The hyperfine ground state of an organic radical with 16 nuclei

A spin 1/2, S₁, has H = Σ A S₁·I (model values, MHz) with 6 × ¹H (I = 1/2, A = 20), 4 × ¹H (I = 1/2, A = 15), 1 × ²H (I = 1, A = 10), 3 × ¹³C (I = 1/2, A = 6) and 2 × ¹³C (I = 1/2, A = −1). Bound the lowest energy E₀.

Bounds are rounded outwards (lower ones down, upper ones up), term by term in the sums for δ. Errors come from the printed bounds.

E₀ is at least the sum of the minima of H's parts, and for spins a ≤ b a dot product lies between −a(b+1) and ab. Nucleus by nucleus, E₀ ≥ −6×20×(1/2)×(1/2 + 1) − 4×15×(1/2)×(1/2 + 1) − 10×(1/2)×(1 + 1) − 3×6×(1/2)×(1/2 + 1) − 2×1×(1/2)×(1/2) = −159.

Call the groups' total spins S₂ to S₆. A star of bonds has no sign problem, so by Perron–Frobenius the ground state has each at its largest size, K = 6×1/2 = 3 for S₂, 4×1/2 = 2 for S₃, 1 for S₄, 3×1/2 = 3/2 for S₅ and 2×1/2 = 1 for S₆. Lieb–Mattis gives its total spin, S = |3 + 2 + 1 + 3/2 − 1 − 1/2| = 6. The collinear state gives E₀ ≤ −(1/2)×(20×3 + 15×2 + 10×1 + 6×3/2 + 1×1) = −55, and group by group E₀ ≥ −20×(1/2)×(3 + 1) − 15×(1/2)×(2 + 1) − 10×(1/2)×(1 + 1) − 6×(1/2)×(3/2 + 1) − 1×(1/2)×1 = −80.5.

Slice the couplings into nested layers, each with one coupling to a sum of spins S(…):
  5 S₁·S₂ ≥ −5×(1/2)×(3 + 1) = −10
  5 S₁·S(2,3) ≥ −5×(1/2)×(5 + 1) = −15
  4 S₁·S(2,3,4) ≥ −4×(1/2)×(6 + 1) = −14
  6 S₁·S(2,3,4,5) ≥ −6×(1/2)×(15/2 + 1) = −25.5
  −S₁·S₆ ≥ −1×(1/2)×1 = −0.5
So E₀ ≥ −65.

The negative couplings give at least −0.5, and the positive ones can be treated better. For spin 1/2 and A > 0 the ground state has every group up and the central spin down, mixed with single flip-flops. Its energy is −ΣAK/2 − δ, where the secular equation reads δ = Σ A²K/(2ΣAK + 2δ − A). Here 2ΣAK = 218 and A²K = 20²×3 = 1200, 15²×2 = 450, 10²×1 = 100, 6²×3/2 = 54. The right side falls with δ, so upper and lower bounds alternate, starting from half the largest A:
  δ ≤ 10 gives δ ≥ 1200/218 + 450/223 + 100/228 + 54/232 ≥ 5.504 + 2.017 + 0.438 + 0.232 = 8.191
  δ ≥ 8.191 gives δ ≤ 1200/214.382 + 450/219.382 + 100/224.382 + 54/228.382 ≤ 5.598 + 2.052 + 0.446 + 0.237 = 8.333
  δ ≤ 8.333 gives δ ≥ 1200/214.666 + 450/219.666 + 100/224.666 + 54/228.666 ≥ 5.59 + 2.0485 + 0.4451 + 0.2361 = 8.3197
  δ ≥ 8.3197 gives δ ≤ 1200/214.6394 + 450/219.6394 + 100/224.6394 + 54/228.6394 ≤ 5.5908 + 2.0489 + 0.4452 + 0.2362 = 8.3211
So E₀ ≥ −0.5 − (218/4 + 8.3211) = −63.3211.

From above, couple spins of sizes a and b to c (a ⊗ b → c), step by step. In a coupled state Sᵢ acts as gᵢS(X) (projection theorem), with g = 1 at first. Joining X to Y adds the energy G times the product S(X)·S(Y), where G = Σ A gᵢgⱼ over the bonds between them:
  Align S(2,3,4) to 6: g = 1/6 for spin 1, 1/3 for spin 2 and 1/2 for spin 3.
  S₁ with S(2,3,4), 1/2 ⊗ 6 → 11/2: product (35.75 − 0.75 − 42)/2 = −3.5, G = 20×(1/2) + 15×(1/3) + 10×(1/6) = 50/3, energy −175/3; g scales by (0.75 − 3.5)/35.75 = −1/13 and 14/13.
  S(1,2,3,4) with S₅, 11/2 ⊗ 3/2 → 7: product (56 − 35.75 − 3.75)/2 = 8.25, G = 6×(−1/13) = −6/13, energy −99/26; g scales by (35.75 + 8.25)/56 = 11/14 and 3/14.
  S(1…5) with S₆, 7 ⊗ 1 → 6: product (42 − 56 − 2)/2 = −8, G = −1×(−11/182) = 11/182, energy −44/91.
So E₀ ≤ −175/3 − 99/26 − 44/91 < −62.624, with S = 6.

Diagonalizing 48 states certifies −63.3118 ≤ E₀ ≤ −63.3117 MHz. Measured from the upper end, and relative to the 8.3117 that it gains below the collinear state, the errors are 1151% for nuclei, 207% for groups, 20% for layers, 0.11% for δ and 8.3% for the coupled state. At total Sᶻ = 6, ⟨Sᶻ⟩ ≈ −0.420 for S₁, 2.888 for S₂, 1.941 for S₃, 0.976 for S₄, 1.471 for S₅ and −0.857 for S₆, which add up to it apart from rounding.